A moment bootstrap for the two-orbital Hubbard model on the simple cubic lattice at n = 2

Spin-½ electrons move on an infinite three-dimensional lattice. Each site i also has a second orbital, labelled i′. The bond vectors, in the lattice basis, are (1,0,0), (0,1,0), (0,0,1). Each site has six bonds.

  H = Σ_bonds [−t T_ij − t′ T_i′j′] + Σ_sites [(U/2) q_i² + (U₂/2) q_i′² + ε′ q_i′ + U′ q_i q_i′],

with T_ij = Σ_σ (c†_iσ c_jσ + h.c.) and q_i = n_i − 1. Here t = 1, t′ = 0.5, U = 4, U₂ = 4, ε′ = 1 and U′ = 4. There are n = 2 electrons per site, and e is the ground-state energy per site. Which families of operators raise the lower bound on e most?

Bounds on e are rounded outwards (lower ones down, upper ones up). Gaps and percentages come from the rounded bounds.

For any operators O_a, the matrix ⟨O_a† O_b⟩ is positive semidefinite. The expectation values (moments) of a ground state averaged over the symmetries of H obey this. So the least energy of all symmetric moments that do, and that have the given density, is a lower bound, which a sum of squares certifies. Sites are named by position, so 100 is the site at (1,0,0). The equations of motion
  [c↑(111), H] = −[c↑(011) + c↑(101) + c↑(110) + c↑(112) + c↑(121) + c↑(211)] + 4(n↓(111) − ½) c↑(111) + 4 q(111′) c↑(111),
  [c↑(111′), H] = −0.5 [c↑(011′) + c↑(101′) + c↑(110′) + c↑(112′) + c↑(121′) + c↑(211′)] + c↑(111′) + 4(n↓(111′) − ½) c↑(111′) + 4 q(111) c↑(111′)
suggest which O to try.

Positive density matrices on single bonds, kept throughout, give e ≥ −7.4689. At that optimum the amplitudes g = ⟨c†_i↑ c_j↑⟩ around the unprimed orbital of a site have Σg² = 6 × 0.4854² ≈ 1.414, above Pauli's limit ⟨n↑⟩(1 − ⟨n↑⟩) = 0.500 × 0.500 ≈ 0.250. Operators are taken from windows: those of radius 0 and 1, counted in bonds, around the sites 000 001 hold 2 and 12 sites. Taking as O every c_i and c†_i in the largest window gives −3.5582. That optimum has Σg² = 6 × 0.203² ≈ 0.247. The orbital is empty, spin up, spin down or doubly occupied with probabilities 0.167, 0.320, 0.320 and 0.193, for which Cauchy–Schwarz allows 0.320(√0.167 + √0.193)² ≈ 0.230, so no state has these moments. Adding all on-site c†cc gives −2.5328.

Upper bounds come from trial states. Uncorrelated sites, filled at random so as to minimize just the on-site terms, have energy −1. A Hartree–Fock state with no appreciable local spins and about equal densities on all sites gives e ≤ −1.5879. Separate rods holding 1/2 of the bonds, in matrix-product states of bond dimension 50, give e ≤ −1.2418. A gap is the distance from a lower bound to −1.5879, relative to the energy −1 + 1.5879 = 0.5879 gained over the uncorrelated sites.

Each round now tries every remaining family and keeps the best. One-site operators fill the window of radius 1, and the others that of radius 0, which has 1 bond. Here a pair i, j is a bond; b_iσ = (2n_i,−σ − 1)c_iσ; S is the spin. Adjoints and all spin components are included, and an index may be primed. A ground state also has ⟨[H, O]⟩ = 0, which is tried for number-conserving O of low degree whose equation needs no new moments. Each entry is the rise of the rounded lower bound, in percent of the distance 0.9449 from −2.5328 to the upper bound, and 0 stands for anything under 0.05.
family | new moments at first | round 1 | round 2 | round 3 | round 4
{n_i, n_i², S_i S_i′, c†_i c_i′, S_i, c†_i c_j} | 256 | 0 | 0 | 0 | 0
{c_i c_i, c_i c_j} | 67 | 0 | 0 | 0 | 0
q_i c_j | 156 | 0.1 | 0.2 | kept | kept
S_i c_j | 188 | 0.1 | kept | kept | kept
c†_i c_j c_j | 156 | 0 | 0.1 | 0.2 | 0.2
S_i S_j | 0 | 0 | 0 | 0 | 0
q_i q_j | 0 | 0 | 0 | 0 | 0
{c†_i b_j, b†_i b_j} | 0 | 0 | 0 | 0 | 0
S_i b_j | 188 | 0 | 0 | 0.1 | 0.1
q_i b_j | 156 | 0.1 | 0.1 | 0.3 | kept
⟨[H, O]⟩ = 0 | 0 | 0 | 0 | 0 | 0

In the ladder each row adds to those above it. The last columns are some uncertified means at one optimum. Sums and limits use their unrounded values.
added | moments | largest matrix | seconds for this solve alone | lower bound | gap | q_i² | q_i q_i′ | q_i′ | T_ij | T_i′j′ | Σg² | its Cauchy–Schwarz limit
bonds only | 512 | 36 | 0.6 | −7.4689 | 1000% | 0.452 | −0.123 | 0.000 | 1.942 | 1.906 | 1.414 | 0.248
c_i | 527 | 36 | 1 | −3.5582 | 335% | 0.361 | −0.331 | −0.026 | 0.811 | 0.811 | 0.247 | 0.230
on-site c†cc | 802 | 120 | 3 | −2.5328 | 161% | 0.415 | −0.202 | −0.104 | 0.709 | 0.678 | 0.189 | 0.239
S_i c_j | 990 | 128 | 3 | −2.5317 | 161% | 0.416 | −0.204 | −0.109 | 0.708 | 0.679 | 0.188 | 0.239
q_i c_j | 1146 | 136 | 4 | −2.5297 | 160% | 0.415 | −0.203 | −0.108 | 0.708 | 0.679 | 0.188 | 0.239
q_i b_j | 1286 | 144 | 5 | −2.5273 | 160% | 0.414 | −0.202 | −0.106 | 0.709 | 0.679 | 0.188 | 0.239
c†_i c_j c_j | 1442 | 152 | 6 | −2.5250 | 159% | 0.419 | −0.205 | −0.105 | 0.710 | 0.680 | 0.189 | 0.240
all the others at once | 2197 | 160 | 12 | −2.5242 | 159% | 0.423 | −0.206 | −0.112 | 0.709 | 0.679 | 0.189 | 0.240
A spin with six neighbours has Σ_j S_i·S_j ≥ −2. In the row 'on-site c†cc', the unprimed orbital of a site holds a spin with probability 0.585, which allows −1.170, yet the sum is −1.265. The later rows respect this to 0.01 on that orbital.

From the bound −2.5250 after round 4, leaving out c_i costs 2.5359; on-site c†cc costs 0.8588; q_i c_j costs 0.0039; S_i c_j costs 0.0034; q_i b_j costs 0.0026; c†_i c_j c_j costs 0.0023.

The gap 0.9363 of the best bound splits among the terms of H by the difference of their uncertified means:
term | coefficient per site | mean in the bound | in the best trial state | part of the gap
q_i² | 2 | 0.4226 | 0.5955 | 0.346
q_i′² | 2 | 0.3568 | 0.5955 | 0.477
q_i q_i′ | 4 | −0.2064 | −0.3890 | −0.730
q_i′ | 1 | −0.1121 | −0.4371 | −0.325
T_ij | −3 | 0.7090 | 0.4393 | 0.809
T_i′j′ | −1.5 | 0.6789 | 0.4393 | 0.359

Result: −2.5242 ≤ e ≤ −1.5879, a gap of 159%.